Twelve spin-polarized electrons on Haldane's sphere at 2l = 33 with V₃ repulsion

N = 12 spin-polarized electrons share the 34 orbitals of one Landau level on a sphere, a finite shell with l = 33/2. That is the value 2l = 3 N − 3 of Laughlin's ν = 1/3 state. With n_m the number of pairs of angular momentum 2l − m (m odd), and Haldane's pseudopotentials V_m as coefficients,
H = n₃.
Bound the ground-state energy E.

Bounds are rounded outwards (lower ones down, upper ones up). Gaps come from the printed numbers.

The 17 numbers n_m ≥ 0 sum to 66. Spread evenly over the pair states they give 7.18, the mean energy of all 5.5×10⁸ states. The occupations 1100000000001111001111000000000011 of the L_z orbitals give E ≤ 3.18. An unrestricted determinant (0.1 s) gives E ≤ 2.39. Gaps to the best upper bound are given as shares of the 4.79 gained below that mean.

Minimizing ⟨H⟩ over mean n_m, under conditions that every state obeys, bounds E from below. The rank-k density multipole has the square G_k = 12 + 2 Σ R_k(m) n_m ≥ 0, where the 6j symbol in R_k(m) = 34(−1)^m{33/2 33/2 33−m; 33/2 33/2 k} makes it a polynomial in x = (33 − m)(34 − m)/577.5 − 1: R₁ = x, R₂ = (1155 x² + 2 x − 385)/768.
The G_k with k ≤ 16 leave the bound at the trivial 0. So does the full linear program, which leaves a gap of 50%.

For cubic O, O†O + OO† has no three-body part, so it constrains the n_m too. Its positivity for O = a†a†a† (T1: 45 blocks up to 6×6, 60 ms) leaves the bound as it is. Adding O = a†a†a (T2: 49 blocks up to 17×17, 0.4 s) leaves the bound as it is. In all, 0.00 ≤ E ≤ 2.39. The lower bound doesn't even rule out a zero-energy state.

The mean n_m for m ≤ 19 at each optimum, and the structure factor from all the unrounded n_m (uncertified):
m | x | spread evenly | linear program | best trial
1 | 0.83 | 7.65 | 5.70 | 6.32
3 | 0.61 | 7.18 | 0 | 2.38
5 | 0.41 | 6.71 | 16.01 | 6.06
7 | 0.22 | 6.24 | 10.94 | 8.34
9 | 0.04 | 5.76 | 0 | 9.24
11 | −0.12 | 5.29 | 3.19 | 8.26
13 | −0.27 | 4.82 | 4.19 | 5.83
15 | −0.41 | 4.35 | 0 | 3.99
17 | −0.53 | 3.88 | 11.94 | 2.36
19 | −0.64 | 3.41 | 0 | 1.30
G_k/12 for k = 1, …, 12, linear program: 0, 0.66, 0.05, 0.48, 1.85, 1.63, 0, 0, 0, 1.41, 0.89, 1.87.
Best trial: 0.06, 0.15, 0.26, 2.23, 0.42, 0.52, 0.54, 0.60, 0.67, 0.79, 0.81, 0.96.

Adding ⟨H⟩ ≤ 2.39 and extremizing each quantity proves that every ground state has 3.11 ≤ ⟨n₁⟩ ≤ 9.80, 1.56 ≤ ⟨G₄⟩ ≤ 33.01 and G₁ ≤ 16.0. As L(L + 1) = 288.75 G₁, its angular momentum is L ≤ 67, out of a possible 132.